Ground state of 19 particles with the inverse-cube repulsion 1/r³ on a cone

19 identical classical particles lie on the cone z = 4ρ, ρ ≤ 1 (ρ is the distance from the z axis). Each of the 171 pairs adds v = 1/r³, with r the straight-line distance. Enclose the lowest energy E₀ over all configurations.

Bounds, including the cost of any other n, are rounded outwards (lower ones down, upper ones up). Gaps come from the printed bounds, and shares of the gap are rounded so that they add up.

The tangent in r² at r = 3.09 gives v ≥ 0.084735 − 0.0053248r² (rounded outwards). All points lie in a ball of squared radius 289/64, so Σ_pairs r² ≤ 104329/64, and E₀ ≥ 5.8. A regular 19-gon at ρ = 1 has the distances 0.329, 0.649, 0.952, 1.228, 1.471, 1.674, 1.832, 1.939, 1.993. Unrounded, they give v = 28.03, 3.651, 1.159, 0.5395, 0.3139, 0.2130, 0.1628, 0.1372, 0.1263, so E₀ ≤ 653.

The best of 600 numerical descents (point group Cs), with its particles grouped by place on the meridian, and with distances and energies from the unrounded positions:
particles | ρ | z | azimuths φ (°) | nearest r | Σv within
1 | 0 | 0 | – | 0.738 | 0
1 | 0.179 | 0.716 | 0 | 0.738 | 0
1 | 0.328 | 1.313 | 180 | 0.783 | 0
1 | 0.406 | 1.622 | 0 | 0.796 | 0
3 | 0.56 to 0.57 | 2.23 to 2.27 | 76 180 284 | 0.887 | 3.611
5 | 0.74 to 0.8 | 2.96 to 3.19 | 0 71 142 218 289 | 0.9 to 0.93 | 7.819
7 | 1 | 4 | 0 50 103 155 205 257 310 | 0.85 to 0.87 | 13.522
Pairs between rows add 46.151. The total, verified and rounded up, gives E₀ ≤ 71.11.

Let K(x, x′) = Σ_m K_m(s, s′) cos m(φ − φ′), s being the place on the meridian. If each K_m is a positive semidefinite form in a few functions of s, then Σ_ij K, with i = j included, is a sum of squares. Subtracting it and sharing the one-body terms among the pairs gives E₀ ≥ 171 min [v − 2K(x, x′) + W(x) + W(x′)] with W = −K(x, x)/18. With functions adapted to the trial configuration above, a semidefinite program picks K at sampled positions, and the minimum is then bounded rigorously on small cells that cover all positions. Its dual, the relaxed optimum, is a pair distribution that no configuration need have. The table gives its (uncertified) particle count and mean z in zones cut midway between the rows above. Gaps are relative to 19a|v′(a)| = 86.6, with a = 0.870 the median nearest distance.
functions for m = 0, 1, … | relaxed optimum | lower bound | gap | seconds
5 2 1 | 1.93 at ≈0, 0.04 at 0.71, 2.21 at 1.23, 0.57 at 1.66, 1.39 at 2.23, 2.85 at 2.75, 10.01 at 3.96 | 40.7 | 35% | 6.5
7 4 3 1 | 1.25 at ≈0, 1.24 at 0.89, 0.41 at 1.32, 1.07 at 1.65, 1.95 at 2.26, 3.88 at 2.86, 9.2 at 3.98 | 58.0 | 15% | 7.8
10 7 5 3 2 1 | 1.03 at ≈0, 1.21 at 0.8, 0.53 at 1.37, 1.33 at 1.67, 2.49 at 2.23, 4.77 at 3.04, 7.64 at 4 | 68.68 | 2.8% | 8.0
13 11 9 7 5 3 2 1 | 0.99 at ≈0, 1.01 at 0.72, 0.96 at 1.33, 1.05 at 1.63, 3.04 at 2.27, 4.72 at 3.11, 7.23 at 4 | 70.26 | 0.98% | 18
13 12 12 11 10 8 6 5 3 2 1 1 | 0.99 at ≈0, 1 at 0.72, 1.07 at 1.34, 0.98 at 1.66, 2.96 at 2.27, 4.77 at 3.1, 7.23 at 4 | 70.43 | 0.79% | 39

A harmonic costs nothing on a thin ring where its own sum vanishes. On the trial's largest row, the unrounded angles give Σ_ij cos m(φ − φ′) = 0.0003, 0.02, 0.002, 0.002, 0.1, 0.01, 48.55, 0.02, 0.34, 0.03, 0.01 for m = 1 to 11. Of the best kernel's gap of 0.68 (with shares from unrounded values), 21% is the trial's Σ_ij K, led by m = 0 (7%) and m = 1 (4%). Passing from sampled positions to whole cells loses 55%, and the rest is pairs above the minimum.

The number n of particles with z < 3.625 is 12 in the trial and 11.77 in the best kernel's relaxed optimum. Once n is fixed, pairs with two, one or no particles there can have separate minima. For n = 12 a new kernel gives 66 × 0.43737 + 84 × 0.40556 + 21 × 0.36829 ≥ 70.66. One more kernel is made for n = 0 to 11 together and one for n = 13 to 19 together (95 s in all), and each n takes the best bound from any kernel, the earlier ones included:
n | E, at least
0 to 9 | 76.10
10 | 73.76
11 | 71.47
12 | 70.66
13 | 72.11
14 | 73.95
15 to 19 | 75.67
Every ground state thus has n = 12, and any other n costs at least 0.36 more. In all, 70.66 ≤ E₀ ≤ 71.11, a gap of 0.52% against the tangent's 75%.